Bounds on ground-state correlations in the extended Hubbard model on the chain at n = 1/2

Spin-½ electrons move on an infinite one-dimensional lattice. The bonds are j–(j+1). Each site has two bonds.

  H = Σ_bonds [−t T_ij + V n_i n_j] + Σ_sites U d_i,

with T_ij = Σ_σ (c†_iσ c_jσ + h.c.), n_i = n_i↑ + n_i↓ and d_i = n_i↑ n_i↓. Here t = 1, V = 1 and U = 8. There are n = 1/2 electrons per site, and e is the ground-state energy per site. What can be proved about ⟨d_0⟩ and ⟨S_0·S_1⟩, with S_i the spin at i, and about other local means, in any ground state averaged over the translations and point symmetries of H?

Bounds and proved ranges are rounded outwards (lower ends down, upper ends up), and a tiny safety margin can shift even round values. Percentages and ratios come from the printed numbers.

Averaging also over spin rotations changes none of the means bounded here. The state's expectation values (moments) have the given density, and obey four more kinds of constraint. Minimizing and maximizing a mean over all symmetric moments that do so is a semidefinite program, whose dual certifies the range.

Positivity: ⟨O†O⟩ ≥ 0 for every O on one bond, and for all linear combinations of the following. Operators are taken from windows: those of radius 0 to 7, counted in bonds, around the site 0 hold 1, 3, 5, 7, 9, 11, 13 and 15 sites. The largest supplies c_i; b_i. That of radius 4 supplies S_i; {n_i, n_i²}; c_i c_i; c†_i c_j; c_i c_j; ñ_i c_j; S_i c_j; c†_i c_j c_j; S_i S_j; S_i c_l; ñ_i c_l. Here a pair i, j is a bond; l is two bonds from i; ñ_i = n_i − 1; b_iσ = (2n_i,−σ − 1)c_iσ. Adjoints and all spin components are included. Positivity is also imposed for all O on the sites 0 1 2. These involve 759 moments and give e ≥ −0.6028.

Energy: a ground state lies below every trial state. Uncorrelated sites, filled at random so as to minimize just the on-site terms, have energy 0.25. A Hartree–Fock state in a doubled cell (local spins up to 0.29, a net spin of 0.25 per site, densities that differ by up to 0.17 on equivalent sites) gives e ≤ −0.4887. Matrix-product states of bond dimension 16, 40 and 100 give e ≤ −0.5631, −0.5652 and −0.5655. So the moments' energy is held below −0.5655.

Stationarity: ⟨[H, O]⟩ = 0 for every number-conserving O. A search among O of low degree gave seven independent equations with no new moments, raising the bound to −0.6020.

Stability: the state is a ground state of H − μN for some chemical potential μ, so ⟨O†[H − μN, O]⟩ ≥ 0. This is imposed for linear combinations of one-site operators from the window of radius 4. Since μ is unknown, they have to conserve N. For Hermitian O it is the sum rule ⟨[O, [H, O]]⟩ ≥ 0, and with X_ij = Σ_σ (c†_iσ c_jσ + h.c.) n_i,−σ:
  O = d_0 gives 2⟨X_01⟩ ≥ 0;
  O = n_0 gives 2⟨T_01⟩ ≥ 0.

The table has the proved ranges as constraints are added, and then as some are weakened again.
constraints | ⟨d_0⟩ | ⟨S_0·S_1⟩ | seconds
single bonds and energy | 0.0000 to 0.0466 | −0.140 to 0.037 | <0.1
positivity and energy | 0.0001 to 0.0188 | −0.098 to −0.011 | 7
+ stationarity | 0.0023 to 0.0120 | −0.092 to −0.011 | 7
+ stability | 0.0023 to 0.0120 | −0.092 to −0.011 | 6
all four, with the mean-field ceiling −0.4887 | 0.0000 to 0.0203 | −0.111 to 0.037 | 6
no energy ceiling | 0.0000 to 0.2501 | −0.210 to 0.126 | 6
no energy ceiling and no stability | 0.0000 to 0.2501 | −0.211 to 0.126 | 6
For ⟨d_0⟩, stationarity narrows the range by 48%. With no ceiling it is 26 times as wide. For ⟨S_0·S_1⟩, stationarity narrows the range by 6.9%. With no ceiling it is 4.1 times as wide.

With all constraints, and P_ij = c†_i↑ c†_i↓ c_j↓ c_j↑ + h.c., the proved ranges are these, beside uncertified values.
mean | bonds apart | proved range | best trial state | mean field
⟨d_0⟩ | 0 | 0.0023 to 0.0120 | 0.0072 | 0.0000
⟨T_01⟩ | 1 | 0.697 to 0.803 | 0.756 | 0.632
⟨T_02⟩ | 2 | 0.168 to 0.532 | 0.404 | 0.000
⟨T_03⟩ | 3 | −0.183 to 0.312 | 0.173 | −0.203
⟨T_04⟩ | 4 | −0.312 to 0.218 | −0.007 | 0.000
⟨S_0·S_1⟩ | 1 | −0.092 to −0.011 | −0.068 | 0.036
⟨S_0·S_2⟩ | 2 | −0.157 to 0.008 | −0.096 | 0.064
⟨S_0·S_3⟩ | 3 | −0.198 to 0.158 | −0.015 | 0.058
⟨S_0·S_4⟩ | 4 | −0.223 to 0.229 | 0.024 | 0.064
⟨n_0 n_1⟩ | 1 | 0.097 to 0.156 | 0.133 | 0.143
⟨n_0 n_2⟩ | 2 | 0.208 to 0.314 | 0.259 | 0.255
⟨n_0 n_3⟩ | 3 | 0.148 to 0.320 | 0.235 | 0.232
⟨n_0 n_4⟩ | 4 | 0.143 to 0.360 | 0.253 | 0.256
⟨P_01⟩ | 1 | −0.001 to 0.019 | 0.011 | 0.000
⟨P_02⟩ | 2 | −0.010 to 0.019 | 0.004 | 0.000
⟨P_03⟩ | 3 | −0.020 to 0.023 | 0.0003 | 0.000

The sign of the spin correlation is antiferromagnetic for ⟨S_0·S_1⟩, and left open for ⟨S_0·S_2⟩, ⟨S_0·S_3⟩ and ⟨S_0·S_4⟩. The ranges exclude the mean-field value of ⟨d_0⟩, ⟨T_01⟩, ⟨T_02⟩, ⟨T_03⟩, ⟨S_0·S_1⟩ and ⟨S_0·S_2⟩. The energy itself is known to 4.5% of the 0.8155 gained over the uncorrelated sites: −0.6020 ≤ e ≤ −0.5655.